An exciton in a square quantum well

An electron and a hole with m_h/m_e = 3 lie between hard walls at z = 0 and 1. With p their relative momentum in the plane and r their distance, H = ½p² − 0.375∂²/∂z_e² − 0.125∂²/∂z_h² − 1/r, in effective atomic units. In the continuum, enclose E, the second level with L_z = 0 that is even about the midplane, measured from ½π².

Bounds are rounded outwards (lower ones down, upper ones up), with the costs Δ rounded down, and θ and the lowest K up. Percentages come from the printed bounds, and the one after “at most” is rounded up.

With ρ the distance in the plane, 1/r ≤ 1/ρ gives the two-dimensional level n = 3/2, E ≥ −2/9.

Subband n is sin(nπz). The next six pairs of electron and hole subbands of even parity, (1, 3), (2, 2), (1, 5), (2, 4), (3, 1) and (3, 3), cost 2, 3, 6, 6, 6 and 8 times ½π² more than the lowest, or at least Δ = 9.86, 14.8, 29.6, 29.6, 29.6 and 39.4. Hydrogen's ground state gives ⟨1/r⟩ ≤ √(2⟨K⟩) for the whole kinetic energy K. The ratio of that bound to K's excess over the threshold falls as K grows. So in the higher subbands it is greatest at their lowest K, about 14.9, where it's √29.8/9.86 ≤ θ = 0.56. So 0.44Δ is left after the attraction. Let V(ρ) be the elements of 1/r from the lowest subband, with V₁ the diagonal one. Keeping that subband alone, the planar well of depth V₁ bounds E from above. Completing a square with each higher subband's remaining cost gives the deeper well W = V₁ + ΣV²/(0.44Δ), which bounds it from below. The table shows three of the V. Its W sums five, unrounded, and charges the rest of the variance to the sixth Δ.
ρ | 1/ρ | V₁ | V to (1, 3) | V to (2, 2) | V to (1, 5) | variance of 1/r | W | 0.98/ρ + 0.007
0.04 | 25.0 | 8.02 | −1.7 | 3.2 | −0.034 | 41 | 11.9 | 24.5
0.07 | 14.3 | 6.40 | −1.2 | 2.2 | −0.033 | 14 | 7.97 | 14.0
0.1 | 10.0 | 5.41 | −0.87 | 1.6 | −0.032 | 6.7 | 6.19 | 9.81
0.3 | 3.33 | 2.73 | −0.22 | 0.39 | −0.018 | 0.28 | 2.77 | 3.27
0.5 | 2.00 | 1.82 | −0.082 | 0.14 | −0.0097 | 0.036 | 1.82 | 1.97
0.9 | 1.11 | 1.07 | −0.020 | 0.035 | −0.0031 | 0.0021 | 1.07 | 1.10
2 | 0.500 | 0.496 | −0.0022 | 0.0038 | −4.0e-4 | 2.5e-5 | 0.496 | 0.497
3 | 0.333 | 0.332 | −6.9e-4 | 0.0012 | −1.2e-4 | 2.4e-6 | 0.332 | 0.334
6 | 0.167 | 0.167 | −8.7e-5 | 1.5e-4 | −1.6e-5 | 3.8e-8 | 0.167 | 0.170
10 | 0.100 | 0.100 | −1.9e-5 | 3.2e-5 | −3.5e-6 | 1.8e-9 | 0.100 | 0.105
The last column is proved to exceed W, so E ≥ −0.007 − 0.98²/(2·1.5²) ≥ −0.221. The mean squared separation along z is 1·(1/6 − 1/π²) ≈ 0.0653, so far out V₁ ≈ 1/ρ − 0.0327/ρ³.

Fine staircases put V₁'s level between −0.17734 and −0.17692, so E ≤ −0.17692. All the V² add up to the variance of 1/r in the lowest subband, so W's sum can stop after a few terms, with the remainder charged to the next Δ:
terms | next Δ | lower | gap/binding | seconds
0 | 9.86 | −0.19441 | 9.9% | 0.7
1 | 14.8 | −0.18843 | 6.5% | 0.7
2 | 29.6 | −0.18454 | 4.3% | 0.7
3 | 29.6 | −0.18454 | 4.3% | 0.6
5 | 39.4 | −0.18376 | 3.9% | 0.6
So one subband misses at most 3.9% of the binding energy, which is taken at the upper bound. The staircases' own error is 6.1% of the last gap.

The one-subband state has ⟨ρ⟩ ≈ 4.35 and ⟨V₁⟩ ≈ 0.329, and ⟨V²⟩/Δ is 0.0045/9.86 ≈ 4.6e-4 for (1, 3), 0.016/14.8 ≈ 0.0011 for (2, 2), 9.1e-6/29.6 ≈ 3.1e-7 for (1, 5), 0.0017/29.6 ≈ 5.7e-5 for (2, 4) and 0.0045/29.6 ≈ 1.5e-4 for (3, 1) (uncertified).

Scaling the width, with each E measured from its own subband:
width | θ | lower | upper | gap/binding
0.3 | 0.17 | −0.201300 | −0.200677 | 0.31%
0.6 | 0.34 | −0.19049 | −0.18842 | 1.1%
0.8 | 0.45 | −0.18603 | −0.18220 | 2.1%
1 | 0.56 | −0.18376 | −0.17692 | 3.9%
1.2 | 0.67 | −0.1850 | −0.1723 | 7.4%